Order of two Bloch levels at M in a tetragonal lattice with space group P4/n

A particle in the infinite continuum has H = −∇² + V, with

V = −0.8 C₁ + 0.8 C₂ − 0.3 C₃
C₁ = cos z
C₂ = sin x sin z + sin y sin z
C₃ = sin(2x − y) sin z − sin(x + 2y) sin z

The coordinates are the phases bᵢ·r of the cell's reciprocal basis, so ∇² = ∂x² + ∂y² + 0.75∂z², with energies in units of ħ²b₁²/2m. Reciprocal vectors G = (h, j, l) have integer entries, and |G|² = h² + j² + 0.75l².

At Bloch vector k = (1/2, 1/2, 0), sector A is odd under (x, y, z) → (y, −x + π, z). Sector B is even under (−y, x + π, −z). Bound their lowest levels, E_A and E_B, and Δ = E_B − E_A.

Bounds are rounded outwards (lower ones down, upper ones up). Percentages, and bounds on Δ for this V, come from the printed numbers.

Term by term V ≥ −(0.8×1 + 0.8×2 + 0.3×2) = −3, and subdividing the cell proves V ≥ v = −1.51.

Sector A has symmetrized waves of kinetic energy 0.5, 1.25, 1.25, …, of which 20 are needed.

function | kinetic energy t | mean square
f₁ = sin(x/2 + y/2) − cos(x/2 − y/2) | 0.5 | 1
f₂ = sin(x/2 + y/2) sin z − cos(x/2 − y/2) sin z | 1.25 | 1/2
f₃ = sin(x/2 + y/2) cos z − cos(x/2 − y/2) cos z | 1.25 | 1/2
f₄ = cos(3x/2 + y/2) − sin(x/2 − 3y/2) | 2.5 | 1
f₅ = sin(3x/2 − y/2) + cos(x/2 + 3y/2) | 2.5 | 1
f₆ = cos(3x/2 + y/2) sin z − sin(x/2 − 3y/2) sin z | 3.25 | 1/2
f₇ = sin(3x/2 − y/2) sin z + cos(x/2 + 3y/2) sin z | 3.25 | 1/2
f₈ = sin(x/2 + y/2) sin 2z − cos(x/2 − y/2) sin 2z | 3.5 | 1/2
f₉ = sin(x/2 + y/2) cos 2z − cos(x/2 − y/2) cos 2z | 3.5 | 1/2
f₁₀ = sin(3x/2 + 3y/2) + cos(3x/2 − 3y/2) | 4.5 | 1
f₁₁ = sin(3x/2 + 3y/2) sin z + cos(3x/2 − 3y/2) sin z | 5.25 | 1/2
f₁₂ = cos(3x/2 + y/2) cos 2z − sin(x/2 − 3y/2) cos 2z | 5.5 | 1/2
f₁₃ = sin(3x/2 − y/2) cos 2z + cos(x/2 + 3y/2) cos 2z | 5.5 | 1/2
f₁₄ = cos(5x/2 − y/2) − sin(x/2 + 5y/2) | 6.5 | 1
f₁₅ = cos(5x/2 − y/2) sin z − sin(x/2 + 5y/2) sin z | 7.25 | 1/2
f₁₆ = sin(3x/2 + 3y/2) cos 2z + cos(3x/2 − 3y/2) cos 2z | 7.5 | 1/2
f₁₇ = sin(5x/2 − 3y/2) − cos(3x/2 + 5y/2) | 8.5 | 1
f₁₈ = sin(5x/2 − 3y/2) sin z − cos(3x/2 + 5y/2) sin z | 9.25 | 1/2
f₁₉ = cos(5x/2 − y/2) cos 2z − sin(x/2 + 5y/2) cos 2z | 9.5 | 1/2
f₂₀ = sin(5x/2 − 3y/2) cos 2z − cos(3x/2 + 5y/2) cos 2z | 11.5 | 1/2

C₁f₁ = f₃
C₂f₁ = −f₂ − (1/2) f₆ − (1/2) f₇
C₃f₁ = −(1/2) f₇ + (1/2) f₁₁ − (1/2) f₁₅ − (1/2) f₁₈
Vf₁ = −0.8 f₂ − 0.8 f₃ − 0.4 f₆ − 0.25 f₇ − 0.15 f₁₁ + 0.15 f₁₅ + 0.15 f₁₈
C₁f₂ = (1/2) f₈
C₂f₂ = −(1/2) f₁ − (1/4) f₄ − (1/4) f₅ + (1/2) f₉ + (1/4) f₁₂ + (1/4) f₁₃
C₃f₂ = −(1/4) f₅ + (1/4) f₁₀ + (1/4) f₁₃ − (1/4) f₁₄ − (1/4) f₁₆ − (1/4) f₁₇ + (1/4) f₁₉ + (1/4) f₂₀
Vf₂ = −0.4 f₁ − 0.2 f₄ − 0.125 f₅ − 0.4 f₈ + 0.4 f₉ − 0.075 f₁₀ + 0.2 f₁₂ + 0.125 f₁₃ + 0.075 f₁₄ + 0.075 f₁₆ + 0.075 f₁₇ − 0.075 f₁₉ − 0.075 f₂₀

So f₁ has energy θ = 0.5, and squared couplings (after normalization) w₂ = 0.8²/2 = 0.32, w₃ = 0.8²/2 = 0.32, w₆ = 0.4²/2 = 0.08, w₇ = 0.25²/2 = 0.03125, w₁₁ = 0.15²/2 = 0.01125, w₁₅ = 0.15²/2 = 0.01125 and w₁₈ = 0.15²/2 = 0.01125. Orthogonal to f₁ and f₂, H ≥ t + v ≥ 1.25 − 1.51 = −0.26. So E = −0.63 is a lower bound if the Schur complement of H − E on f₁ and f₂ is nonnegative. Each other function lowers that by at most the product of its couplings over t + v − E, which leaves [[a, b], [b, c]], with
a = 1.13 − 0.32/0.37 − 0.11125/2.37 − 0.01125/4.37 − 0.01125/6.37 − 0.01125/8.37 ≥ 0.212
c = 0.94 − 0.055625/1.62 − 0.16/2.62 − 0.005625/3.62 − 0.0278125/4.62 − 0.005625/5.62 − 0.0028125/6.62 − 0.005625/7.62 − 0.0028125/8.62 − 0.0028125/10.62 ≥ 0.834
b = −0.4
As a > 0 and ac ≥ b², E_A ≥ −0.63. From above, f₁ + u f₂ has energy (0.5 − 0.8 u + 0.625 u²)/(1 + 0.5 u²), and u = 0.76 gives E_A ≤ 0.20.

Sector B starts at t = 0.5, 1.25, 1.25, …, of which 13 are needed.

function | t | mean square
g₁ = cos(x/2 + y/2) − sin(x/2 − y/2) | 0.5 | 1
g₂ = cos(x/2 + y/2) cos z − sin(x/2 − y/2) cos z | 1.25 | 1/2
g₃ = sin(3x/2 + y/2) sin z − cos(x/2 − 3y/2) sin z | 3.25 | 1/2
g₄ = cos(3x/2 − y/2) sin z + sin(x/2 + 3y/2) sin z | 3.25 | 1/2
g₅ = cos(x/2 + y/2) cos 2z − sin(x/2 − y/2) cos 2z | 3.5 | 1/2
g₆ = cos(3x/2 + 3y/2) sin z − sin(3x/2 − 3y/2) sin z | 5.25 | 1/2
g₇ = sin(3x/2 + y/2) sin 2z − cos(x/2 − 3y/2) sin 2z | 5.5 | 1/2
g₈ = cos(3x/2 − y/2) sin 2z + sin(x/2 + 3y/2) sin 2z | 5.5 | 1/2
g₉ = sin(5x/2 − y/2) sin z + cos(x/2 + 5y/2) sin z | 7.25 | 1/2
g₁₀ = cos(3x/2 + 3y/2) sin 2z − sin(3x/2 − 3y/2) sin 2z | 7.5 | 1/2
g₁₁ = cos(5x/2 − 3y/2) sin z − sin(3x/2 + 5y/2) sin z | 9.25 | 1/2
g₁₂ = sin(5x/2 − y/2) sin 2z + cos(x/2 + 5y/2) sin 2z | 9.5 | 1/2
g₁₃ = cos(5x/2 − 3y/2) sin 2z − sin(3x/2 + 5y/2) sin 2z | 11.5 | 1/2

C₁g₁ = g₂
C₂g₁ = (1/2) g₃ + (1/2) g₄
C₃g₁ = −(1/2) g₄ − (1/2) g₆ + (1/2) g₉ + (1/2) g₁₁
Vg₁ = −0.8 g₂ + 0.4 g₃ + 0.55 g₄ + 0.15 g₆ − 0.15 g₉ − 0.15 g₁₁
C₁g₂ = (1/2) g₁ + (1/2) g₅
C₂g₂ = (1/4) g₇ + (1/4) g₈
C₃g₂ = −(1/4) g₈ − (1/4) g₁₀ + (1/4) g₁₂ + (1/4) g₁₃
Vg₂ = −0.4 g₁ − 0.4 g₅ + 0.2 g₇ + 0.275 g₈ + 0.075 g₁₀ − 0.075 g₁₂ − 0.075 g₁₃

Here θ = 0.5, and w₂ = 0.8²/2 = 0.32, w₃ = 0.4²/2 = 0.08, w₄ = 0.55²/2 = 0.15125, w₆ = 0.15²/2 = 0.01125, w₉ = 0.15²/2 = 0.01125 and w₁₁ = 0.15²/2 = 0.01125. Keeping g₁ and g₂, with E = −0.27 below 1.25 − 1.51:
a = 0.77 − 0.23125/2.01 − 0.01125/4.01 − 0.01125/6.01 − 0.01125/8.01 ≥ 0.648
c = 0.76 − 0.08/2.26 − 0.0578125/4.26 − 0.0028125/6.26 − 0.0028125/8.26 − 0.0028125/10.26 ≥ 0.709
b = −0.4
As a > 0 and ac ≥ b², E_B ≥ −0.27. From above, g₁ + u g₂ has energy (0.5 − 0.8 u + 0.625 u²)/(1 + 0.5 u²), and u = 0.76 gives E_B ≤ 0.20.

So far −0.47 ≤ Δ ≤ 0.83, which leaves the order open. Now let P project on a sector's n functions of least kinetic energy, listed above or not. Ritz's upper bound ignores the rest. Schur's lower bound keeps the couplings to them, but lowers V to −1.51 among them. Aronszajn's lowers W = V + 1.51 ≥ 0 to WP(PWP)⁻¹PW, and also bounds the second level, which Temple's inequality needs.

sector | n | Ritz (upper) | Schur | Aronszajn | Temple | (upper − best lower)/splitting | time
A | 1 | 0.50 | −0.79 | −0.49 | no bound | 511% | 3 ms
A | 3 | −0.008 | −0.123 | −0.104 | −0.295 | 50% | 4 ms
A | 9 | −0.040 | −0.099 | −0.089 | −0.185 | 25% | 4 ms
A | 20 | −0.0727 | −0.0763 | −0.0761 | −0.0942 | 1.8% | 5 ms
A | 44 | −0.07546 | −0.07575 | −0.07575 | −0.07815 | 0.15% | 10 ms
A | 107 | −0.07571660 | −0.07571718 | −0.07571717 | −0.07572742 | 0.00029% | 28 ms
B | 1 | 0.50 | −0.59 | −0.41 | no bound | 469% | 4 ms
B | 3 | 0.20 | 0.05 | 0.07 | −0.37 | 67% | 4 ms
B | 9 | 0.138 | 0.108 | 0.110 | 0.010 | 14% | 4 ms
B | 20 | 0.1210 | 0.1175 | 0.1176 | 0.0941 | 1.8% | 6 ms
B | 44 | 0.11833 | 0.11809 | 0.11809 | 0.11541 | 0.12% | 10 ms
B | 107 | 0.1181205 | 0.1181194 | 0.1181194 | 0.1180956 | 0.00057% | 30 ms

Hence 0.19383600 ≤ Δ ≤ 0.19383767, and A is lower. Among all the levels at this k (uncertified), E_A is shared by bands 1 and 2 and E_B is shared by bands 3 and 4.

First-order perturbation theory gives Δ = 0, missing the splitting. Second order gives 0.5 − 0.64/0.75 − 0.11125/2.75 − 0.01125/4.75 − 0.01125/6.75 − 0.01125/8.75 ≈ −0.399 for A, which is provably too low, by about 167% of |Δ|. For B it gives 0.5 − 0.32/0.75 − 0.23125/2.75 − 0.01125/4.75 − 0.01125/6.75 − 0.01125/8.75 ≈ −0.016, which is provably too low, by about 69% of |Δ|.

With λV in place of V, the two unrounded second-order sums predict Δ ≈ 0.383 λ².

λ | predicted | certified Δ
−1 | 0.383 | [0.193, 0.194]
0.25 | 0.0239 | [0.0219, 0.0220]
0.5 | 0.0958 | [0.0722, 0.0723]
1 | 0.383 | [0.193, 0.194]
2 | 1.53 | [0.439, 0.440]
4 | 6.13 | [0.870, 0.871]